The saturation field of the spin-1 Heisenberg J₁–J₂ chain with three-site exchange

Each site n ∈ ℤ has a spin Sₙ of length 1 (ħ = 1), and

H = H₀ − h Sᶻ_total, with H₀ = Σₙ [Sₙ·Sₙ₊₁ + 2 Sₙ·Sₙ₊₂ − 0.25 {Sₙ·Sₙ₊₁, Sₙ₊₁·Sₙ₊₂}],

where braces are an anticommutator. Bracket h_sat, the least h at which the polarized state is a ground state.

Bounds are rounded outwards (lower ones down, upper ones up), sometimes with a tiny safety margin, but values after ≈ are rounded to the nearest.

The polarized state has ⟨H₀⟩ = 1 + 2 × 1 − 0.25 × 2 = 2.5 per site. A magnon (one spin lowered by a step) of momentum k costs h + T(k), with T(k) = −4.5 + cos k + 3.5 cos 2k.

With u = cos k, h + T = h + 7u² + u − 8. This is h at k = 0 and h − 2 at k = π. Over all k, the largest root in h occurs at cos k = −1/14. Below it a magnon lowers the energy, so h_sat ≥ h₁ = 225/28 ≈ 8.03571, where h + T = 7(u + 1/14)².

From above, H is the sum of the translates of

K = (1/2) (S₁·S₂ + S₂·S₃) + 2 S₁·S₃ − (1/4) {S₁·S₂, S₂·S₃} − h[(1/3) (Sᶻ₁ + Sᶻ₂ + Sᶻ₃)],

whose polarized state lies below all its states with 1, 2, 3 and 4 magnons beyond h ≈ 11.25000, 8.820, 6.000 and 4.410 respectively (no larger number needs more than the highest of these), so h_sat ≤ 11.25001. Adding to K the best terms that cancel between translates gives 8.03572.

So 225/28 ≤ h_sat ≤ 8.03572, which is within 0.00001 of h₁. The upper bound comes from K with the best terms added, by a separate certificate that is not printed.

With coupling g on {Sₙ·Sₙ₊₁, Sₙ₊₁·Sₙ₊₂}, and 2, 3 and 4 magnons kept within spans of only 32, 16 and 10 sites, which can understate or hide their binding:

g | h₁ | reached at | from 2 to 4 magnons | best upper bound on S₁…S₅
−0.125 | 9.075 | cos k = −1/10 | not needed | 9.0751
−0.375 | 729/104 ≈ 7.0096 | cos k = −1/26 | not needed | 7.0097
−0.5 | 6 | cos k = 0 | no clear gain | 6.0542
−0.75 | 4.05 | cos k = 1/10 | 4.7973 (N = 3) | 5.1278
−1 | 2.25 | cos k = 1/4 | 4.1224 (N = 4) | 5.1466